Bose–Hubbard model on the zigzag chain at fixed chemical potential: moment bootstrap

Each site of the infinite zigzag chain (short bonds join i to i + 1, and long bonds i to i + 2) holds any number of bosons, n = b†b. A site has 2 short bonds and 2 long bonds.
H = −Σ_short (b_i†b_j + h.c.) − 0.1 Σ_long (b_i†b_j + h.c.) + ¾ Σ n_i(n_i − 1) − ½ Σ n_i.
Bound e, the lowest energy per site over all particle numbers.

Bounds and proved ranges are rounded outwards (lower ends down, upper ends up). Gaps come from the rounded bounds.

For a first lower bound, dropping (b_i − b_j)†(b_i − b_j) ≥ 0 from every bond leaves ¾n(n − 1) − 2.7n on each site. For n = 0, 1, 2, … this convex function starts 0, −2.7, −3.9, −3.6, −1.8, so e ≥ −3.9.

Trial states give the upper bounds −2.8686 from a mean-field product with ⟨n⟩ = 2.04 and |⟨b⟩| = 1.39; −2.9338 from a product of clusters of 4 sites; −2.9682, −2.9847, −2.9865 and −2.9866 from matrix-product states of bond dimension 2, 4, 8 and 12.

The bootstrap works with the moments of a large periodic lattice's ground state, which stays a ground state when averaged over the space group, complex conjugation and the global phase. Let 1 be a neighbour of site 0 across a short bond and 2 be a neighbour across a long bond, and average over the choices. Then
e = −½⟨n⟩ + ¾⟨b†²b²⟩ − 2⟨b₀†b₁⟩ − 0.2⟨b₀†b₂⟩.
Minimizing this under constraints that the ground state obeys gives a lower bound. For any operators O, the matrix ⟨O†O′⟩ is positive (positivity), and ⟨[H, O]⟩ = 0 (stationarity). As no O can lower the energy, the matrix G(O, O′) = ½⟨O†[H, O′] + O′†[H, O]⟩ is positive too (stability). For example,
G(b, b) = ½⟨n⟩ − (3/2)⟨b†²b²⟩ + 2⟨b₀†b₁⟩ + 0.2⟨b₀†b₂⟩
G(b†, b†) = −1/2 + (5/2)⟨n⟩ + (3/2)⟨b†²b²⟩ − 2⟨b₀†b₁⟩ − 0.2⟨b₀†b₂⟩
G(n, n) = 2⟨b₀†b₁⟩ + 0.2⟨b₀†b₂⟩
G(b², b²) = −½⟨b†²b²⟩ − 3⟨b†³b³⟩ + 4⟨b₀†²b₀b₁⟩ + 0.4⟨b₀†²b₀b₂⟩
G(b†b², b†b²) = −⟨b†²b²⟩ − 4⟨b†³b³⟩ − (3/2)⟨b†⁴b⁴⟩ + 4⟨b₀†²b₀b₁⟩ + 0.4⟨b₀†²b₀b₂⟩ + 2⟨b₀†³b₀²b₁⟩ + 0.2⟨b₀†³b₀²b₂⟩
G(b†², b†²) = 1 + 20⟨n⟩ + (37/2)⟨b†²b²⟩ + 3⟨b†³b³⟩ − 8⟨b₀†b₁⟩ − 0.8⟨b₀†b₂⟩ − 4⟨b₀†²b₀b₁⟩ − 0.4⟨b₀†²b₀b₂⟩
G(b, b†b²) = −⟨b†²b²⟩ − (3/2)⟨b†³b³⟩ + 2⟨b₀†²b₀b₁⟩ + 0.2⟨b₀†²b₀b₂⟩

The first rung is positivity for the operators 1, b₀², b₀³, and b, b† and n on site 0 and its 4 neighbours. Later rungs add stationarity and stability, which grow with the moments in use, and these groups of operators with their adjoints (not counting any that the first rung has):
hops (8 operators): b_i†b_j, n_j on bonds at site 0
far (48 operators): b within seven steps
two-step (20 operators): b_i†b_k for two-step paths that contain site 0, other than the hops
cubics (42 operators): b_i, n_i b_i, n_i b_j, b_i†b_j² on the hops' bonds
pairs (17 operators): b_i², b_i b_j there
quartics (25 operators): b_i†²b_i², b_i†²b_i b_j, n_i n_j there
integers: ⟨O†(n₀ − m)(n₀ − m − 1)O′⟩ is positive, for m = 0…3 and O of degree 2 or less
Each dual certificate is checked in interval arithmetic. Its residual is controlled by a priori bounds ⟨b†ᵏbᵏ⟩ ≤ 2.8, 5.1, 9.3, 20, … for k = 1, 2, …, which follow from G(bᵏ, bᵏ) ≥ 0.

Each row keeps the earlier constraints. Where there was a choice, the first column shows the gap that each candidate would leave, and the best was taken. Gaps to −2.9866 are relative to the size of the best trial state's hopping energy, which is 4.33.
gap if added | added | moments | largest matrix | e ≥ | gap | seconds (other candidates excluded)
– | first rung | 11 | 6 | −3.9676 | 23% | 0.03
– | stationarity and stability | 17 | 6 | −3.9676 | 23% | 0.02
hops 3.0%, far 23%, two-step 3.7%, cubics 4.4%, pairs 23%, quartics 17%, integers 21% | hops | 84 | 14 | −3.1146 | 3.0% | 0.06
far 3.0%, two-step 2.1%, cubics 1.8%, pairs 2.2%, quartics 1.6%, integers 3.0% | quartics | 221 | 39 | −3.0573 | 1.6% | 0.1
far 1.6%, two-step 0.97%, cubics 1.4%, pairs 1.6%, integers 1.6% | two-step | 407 | 59 | −3.0285 | 0.97% | 0.6
far 0.91%, cubics 0.82%, pairs 0.93%, integers 0.97% | cubics | 589 | 59 | −3.0220 | 0.82% | 1
far 0.42%, pairs 0.82%, integers 0.82% | far | 1170 | 59 | −3.0046 | 0.42% | 5
pairs 0.42%, integers 0.42% | integers | 1191 | 59 | −3.0046 | 0.42% | 4
– | pairs | 1191 | 59 | −3.0045 | 0.41% | 6
The last rung has 175 stationarity equations. Its gap is 1.4% without stability, 1.3%* without quartics, 0.88% without cubics, 0.81% without far, 0.67% without two-step, 0.54% without hops, 0.44% without stationarity, 0.42% without integers and 0.42% without pairs. An asterisk means that the solver stalled short of the optimum, and the entry is the best that was certified with those constraints or some of them.

Some optimal moments of the first and last rungs follow. They are uncertified, and quantities at an optimum use their unrounded values. Extremizing a moment on the last rung, with the energy held below the best trial state's, proves a range for it. A dash marks a first-rung moment that isn't in e, or a range that wasn't calculated.
moment | first rung | last rung | proved range
⟨n⟩ | 2.30 | 2.08 | 2.00 to 2.15
⟨b†²b²⟩ | 2.99 | 3.16 | 2.93 to 3.41
⟨b₀†b₁⟩ | 2.30 | 1.98 | 1.90 to 2.04
⟨b₀†b₂⟩ | 2.300 | 1.911 | –
⟨n₀n₁⟩ | – | 4.048 | –
⟨b†³b³⟩ | – | 3.373 | –
At the last optimum, G(b, b†b²)² ≤ G(b, b) G(b†b², b†b²) reads 0.684² ≤ 0.634 × 4.05. The bounds leave open whether the density is exactly 2. Maximizing e under the same constraints, with no trial state, gives e ≤ −1.1362. In all, −3.0045 ≤ e ≤ −2.9866. Fitted to the last rung's moments, the operator A ≈ b₀ + 0.23n₀b₀ − 0.72 Σ_short b_j + 0.24 Σ_long b_j + 0.02n₀ Σ_short b_j − 0.012n₀ Σ_long b_j − 0.15 Σ_short n_j b_j + 0.019 Σ_long n_j b_j has ⟨A†A⟩ = 0.00070 before rounding, against 2.1 for its first term alone, so its square is a nearly tight constraint.

With stationarity, stability, hops, quartics and two-step added, at other chemical potentials:
coefficient of Σ n | e ≥ | trial state's e | ⟨n⟩
1/4 | −1.661 | −1.625 | 1.35 to 1.67
−1/8 | −2.296 | −2.257 | 1.61 to 1.93
−7/8 | −3.860 | −3.812 | 2.14 to 2.45
−5/4 | −4.787 | −4.733 | 2.40 to 2.71